Ground-state phase diagram of the lattice gas on the triangular lattice

The infinite triangular lattice consists of the integer points (x, y), with metric R² = x² + xy + y². Each site has an occupation n = 0 or 1, and H = Σ V nᵢnⱼ + Σ W nᵢnⱼnₖ − Σ μ nᵢ, counting each pair once, with couplings labelled by symmetry class. W acts on every image of the triangle (0,0), (1,0), (1,1) (6 per site).

class | R² | example | pairs per site
1 | 1 | (0,0) to (1,0) | 3

Bound the ground-state energy per site, E₀, for all real V₁, W and μ.

With spatial averages θ = ⟨n⟩, P = ⟨nᵢnⱼ⟩ and T = ⟨nᵢnⱼnₖ⟩, the energy per site is E = −μθ + 3V₁P₁ + 6WT. An inequality that holds in every state of a small cluster can be averaged over all the cluster's symmetry images. That makes it a linear constraint on these moments in any configuration, periodic or not. Below, a, b, c, … are the values on a cluster's sites, in order, and brackets give the classes of their pairs.

On the pair a (0,0), b (1,0) [in class 1], L₁ = ⟨(1−a)(1−b)⟩ = 1 − 2θ + P₁ ≥ 0.
On the triangle a (0,0), b (1,0), c (1,1) [ab, bc in class 1; abc in T], ⟨ab(1−c) + bc(1−a)⟩ = 2P₁ − 2T, so L₂ = P₁ − T ≥ 0.
On the sites of L₂, L₃ = ⟨b(1−a)(1−c)⟩ = θ − 2P₁ + T ≥ 0.
On (0,0), (1,0), (0,1) [all pairs in class 1], the integer N = a+b+c has ⟨N⟩ = 3θ and ⟨N²⟩ = 3θ + 6P₁, so (N−1)(N−2) ≥ 0 gives L₄ = 1 − 3θ + 3P₁ ≥ 0.
On the centred triangle a (1,−1), b (−1,0), c (0,0), d (0,1) [ac, bc, cd in class 1; abc, acd, bcd in T], L₅ = ⟨abcd + c(1−a)(1−b)(1−d)⟩ = θ − 3P₁ + 3T ≥ 0.
On the rhombus a (0,0), b (1,0), c (0,1), d (1,1), add these lines, whose means follow the arrows:
  −2(a + d) − 3(b + c) → −10θ
  2bc + ab + ac + bd + cd → 6P₁
  abd + acd → 2T
Over 2⁴ states the least sum is −4, so L₆ = 2 − 5θ + 3P₁ + T ≥ 0.

These, with the obvious T ≥ 0, enclose a polytope with 6 vertices. As E is linear, its least value at a vertex bounds E₀ from below.

vertex | k with Lₖ = 0 | θ | P₁ | T | E
I | 1, 2, 3 | 1 | 1 | 1 | 3V₁ + 6W − μ
II | 2, 3, 5 | 0 | 0 | 0 | 0
III | 4, 5, 6 | 1/2 | 1/6 | 0 | (V₁ − μ)/2
IV | 1, 2, 4, 6 | 2/3 | 1/3 | 1/3 | (3V₁ + 6W − 2μ)/3
V | 2, 4 | 1/3 | 0 | 0 | −μ/3
VI | 1, 3, 5, 6 | 3/4 | 1/2 | 1/4 | (6V₁ + 6W − 3μ)/4

Periodic structures realize these:
I: the full lattice.
II: the empty lattice.
III: particles only where y ≡ 0 mod 2 (2-site cell).
IV: vacancies only where x − y ≡ 0 mod 3 (3-site √3×√3 cell).
V: particles only where x − y ≡ 0 mod 3 (3-site √3×√3 cell).
VI: vacancies only at (0,0), with periods (2,0), (0,2) (4-site 2×2 cell).

As all 6 are realized, the bound is always exact. A realized vertex is a ground state wherever no adjacent vertex (in brackets) is lower:
I: μ ≥ 3V₁ + 6W (II), μ ≥ 6V₁ + 12W (IV), μ ≥ 6V₁ + 18W (VI).
II: 3V₁ + 6W ≥ μ (I), V₁ ≥ μ (III), μ ≤ 0 (V), 2V₁ + 2W ≥ μ (VI).
III: μ ≥ V₁ (II), 3V₁ + 12W ≥ μ (IV), μ ≥ 3V₁ (V), 4V₁ + 6W ≥ μ (VI).
IV: 6V₁ + 12W ≥ μ (I), μ ≥ 3V₁ + 12W (III), μ ≥ 3V₁ + 6W (V), 6V₁ ≥ 6W + μ (VI).
V: μ ≥ 0 (II), 3V₁ ≥ μ (III), 3V₁ + 6W ≥ μ (IV).
VI: 6V₁ + 18W ≥ μ (I), μ ≥ 2V₁ + 2W (II), μ ≥ 4V₁ + 6W (III), 6W + μ ≥ 6V₁ (IV).

The last table starts from the box in which each moment has its own range, and admits the Lₖ by cluster size. It counts the region's vertices and those that a structure realizes. The searches whose results were kept took 0.02 s, with candidate clusters and inequalities already listed.

inequalities | vertices | realized | relative volume
none | 8 | 2 | 46.3
up to 2 sites | 8 | 2 | 34.7
up to 3 sites | 5 | 4 | 1.14
up to 4 sites | 6 | 6 | 1.00